Cutting a 12-site piece of the triangular lattice into fragments: lower bounds in the Hubbard model

The sites, with one orbital each, lie on a triangular grid:

 1
   2   3   4       5
 6   7       8   9  10
      11  12

The 15 nearest-neighbour bonds are 1–2–3–4, 6–7, 8–9–10, 11–12, 2–6, 2–7, 3–7, 4–8, 5–9, 5–10, 7–11 and 8–12. The Hamiltonian is H = −Σ tᵢⱼhᵢⱼ + U Σ nᵢ↑nᵢ↓, where hᵢⱼ = Σσ (c†ᵢσ cⱼσ + h.c.) hops along a bond. The hopping tᵢⱼ is 0.3 on 7–11, and 1 on the other bonds, with U = 8.

We bound E₀, the lowest energy of this finite lattice model with eight electrons, using interacting pieces of at most six sites.

Bounds are rounded outwards (lower ones down, upper ones up, after a tiny safety margin that can shift even round values). Gaps and percentages come from the printed numbers.

From above, the best determinant found, which breaks spin symmetry with |n↑ − n↓| up to 0.86, gives −7.694 and a Lanczos vector of spin 1 over 245,025 determinants gives E₀ ≤ −10.068, with a hopping energy of −11.8. For a lower bound, put xᵢ = nᵢ − 1 and qᵢ = xᵢ²/2. Since Σxᵢ = −4, the on-site terms equal 8Σqᵢ − 16, and any multiple μ(Σxᵢ + 4) can be subtracted. If H is cut into pieces, E₀ is at least the sum of their lowest eigenvalues, each taken over all electron numbers N and spins S (Anderson's bound).

Start with the bonds. Each term is shared equally among those of the 15 pieces that contain it. Here μ = −3.6, which leaves a constant of −1.6. Like pieces share a row.

piece | how many | N, S | energy ≥
−h₁₂ + 8q₁ + 2q₂ + 3.6x₁ + 0.9x₂ | 1 | 2, 0 | −0.866
−h₂₃ + 2q₂ + (8/3)q₃ + 0.9x₂ + 1.2x₃ | 2 | 2, 0 | −1.156
−h₂₆ + 2q₂ + 4q₆ + 0.9x₂ + 1.8x₆ | 2 | 2, 0 | −1.042
−h₂₇ + 2(q₂ + q₇) + 0.9(x₂ + x₇) | 1 | 2, 0 | −1.237
−h₃₄ + (8/3)q₃ + 4q₄ + 1.2x₃ + 1.8x₄ | 5 | 2, 0 | −0.953
−h₅,₁₀ + 4(q₅ + q₁₀) + 1.8(x₅ + x₁₀) | 2 | 2, 0 | −0.829
−0.3h₇,₁₁ + 2q₇ + 4q₁₁ + 0.9x₇ + 1.8x₁₁ | 1 | 1, 1/2 | −0.155
−h₈₉ + (8/3)(q₈ + q₉) + 1.2(x₈ + x₉) | 1 | 2, 0 | −1.071

So E₀ ≥ −1.6 − 0.866 − 2×1.156 − 2×1.042 − 1.237 − 5×0.953 − 2×0.829 − 0.155 − 1.071 = −15.748. The pieces' ground states disagree: ⟨q₇⟩ is 0.111 in {6, 7} but 0.291 in {7, 11} (the symmetry-averaged trial state has 0.218). Moving a little of a term to the piece where it contributes the higher energy raises the sum.

The next table tunes the shares, then adds a free-electron piece that spans the whole graph (its minimum is −Σ|one-electron levels|), and then lets overlapping pieces trade terms Sᵢ·Sⱼ, xᵢxⱼ and longer hops that cancel in the sum. Each entry has its own tuned μ. A piece that lies inside a larger one is dropped.

pieces | how many | sites in each | equal | tuned | free piece | trades | gap/hopping energy | seconds
bonds | 15 | 2 | −15.009 | −14.515 | −12.940 | −12.940 | 24% | 1.9
stars (a site and its neighbours) | 8 | 3–5 | −11.860 | −10.949 | −10.949 | −10.795 | 6.2% | 3.7
connected triples | 21 | 3 | −14.274 | −13.643 | −12.742 | −11.837 | 15% | 5.1
connected sets of four | 29 | 4 | −12.665 | −11.142 | −11.142 | −10.905 | 7.1% | 16
bonds with all their neighbours | 9 | 4–6 | −11.505 | −10.469 | −10.469 | −10.334 | 2.3% | 31

For the bonds with all their neighbours, the three steps remove 72%, 0% and 9% of the equal shares' gap.

Here is a whole certificate on the bonds with all their neighbours, with the shares from the column “tuned” rounded. Here μ = −3.62, which leaves a constant of −1.52. A piece's slack is its mean in the trial state less its bound.

piece | copies | N, S | energy ≥ | slack
−0.62h₁₂ − 0.63h₂₃ − 0.55h₂₆ − 0.45h₂₇ − 0.56h₃₄ − 0.37h₃₇ − 0.38h₆₇ + 4.93q₁ + 4.5q₂ + 4.3q₃ + 1.73q₄ + 3.63q₆ + 2.9q₇ + 2.32x₁ + 2.21x₂ + 2.06x₃ + 0.9x₄ + 1.8x₆ + 1.4x₇ | 1 | 4, 1 | −2.380 | 0.073
−0.38h₁₂ − 0.25h₂₃ − 0.35h₂₆ − 0.39h₂₇ − 0.26h₃₇ − 0.32h₆₇ − 0.16h₇,₁₁ + 3.07q₁ + 2.83q₂ + 1.06q₃ + 2.73q₆ + 2.74q₇ + 0.32q₁₁ + 1.3x₁ + 1.21x₂ + 0.4x₃ + 1.13x₆ + 1.18x₇ + 0.18x₁₁ | 1 | 3, 1/2 | −1.083 | 0.039
−0.12h₂₃ − 0.1h₂₆ − 0.16h₂₇ − 0.29h₃₄ − 0.37h₃₇ − 0.3h₆₇ − 0.14h₇,₁₁ + 0.67q₂ + 2.24q₃ + 0.93q₄ + 1.63q₆ + 2.35q₇ + 0.27q₁₁ + 0.2x₂ + 0.96x₃ + 0.35x₄ + 0.69x₆ + 1.04x₇ + 0.15x₁₁ | 1 | 4, 0 | −0.797 | 0.076
0.01(q₃ + q₄) + 0.01x₄ | 1 | 1, 1/2 | −0.006 | 0.007
0.01(q₆ + q₇ + q₁₂) + 0.02q₁₁ + 0.01x₁₁ | 1 | tie, 3 to 4 electrons | −0.001 | 0.008
−0.15h₃₄ − 0.24h₄₈ − 0.05h₈₉ − 0.12h₈,₁₂ + 0.39(q₃ + q₁₂) + 1.94q₄ + 1.33q₈ + 0.04q₉ + 0.2x₃ + 0.82x₄ + 0.59x₈ + 0.01x₉ + 0.17x₁₂ | 1 | 4, 1 | −0.341 | 0.060
−0.14h₄₈ − (h₅₉ + h₅,₁₀ + h₉,₁₀) − 0.74h₈₉ − 0.03h₈,₁₂ + 0.73q₄ + 8(q₅ + q₁₀) + 1.56q₈ + 7.75q₉ − 0.03q₁₂ + 0.32x₄ + 3.62(x₅ + x₁₀) + 0.69x₈ + 3.55x₉ | 1 | 5, 1/2 | −2.727 | 0.062
−0.62h₄₈ − 0.21h₈₉ − 0.85h₈,₁₂ − h₁₁,₁₂ + 2.66q₄ + 5.11q₈ + 0.21q₉ + 7.38q₁₁ + 7.62q₁₂ + 1.22x₄ + 2.34x₈ + 0.06x₉ + 3.28x₁₁ + 3.45x₁₂ | 1 | 4, 1 | −1.643 | 0.101
0.01(q₁₁ + q₁₂) | 1 | 2, 0 or 2, 1 | −0.001 | 0.004

So E₀ ≥ −1.52 − 2.380 − 1.083 − 0.797 − 0.006 − 0.001 − 0.341 − 2.727 − 1.643 − 0.001 = −10.499. The slacks add up to 0.430, which is this certificate's gap up to rounding, and 23% of that lies in the piece on {4, 8, 9, 11, 12}. The best entry in the table of all the cuts gives −10.334 ≤ E₀ ≤ −10.068.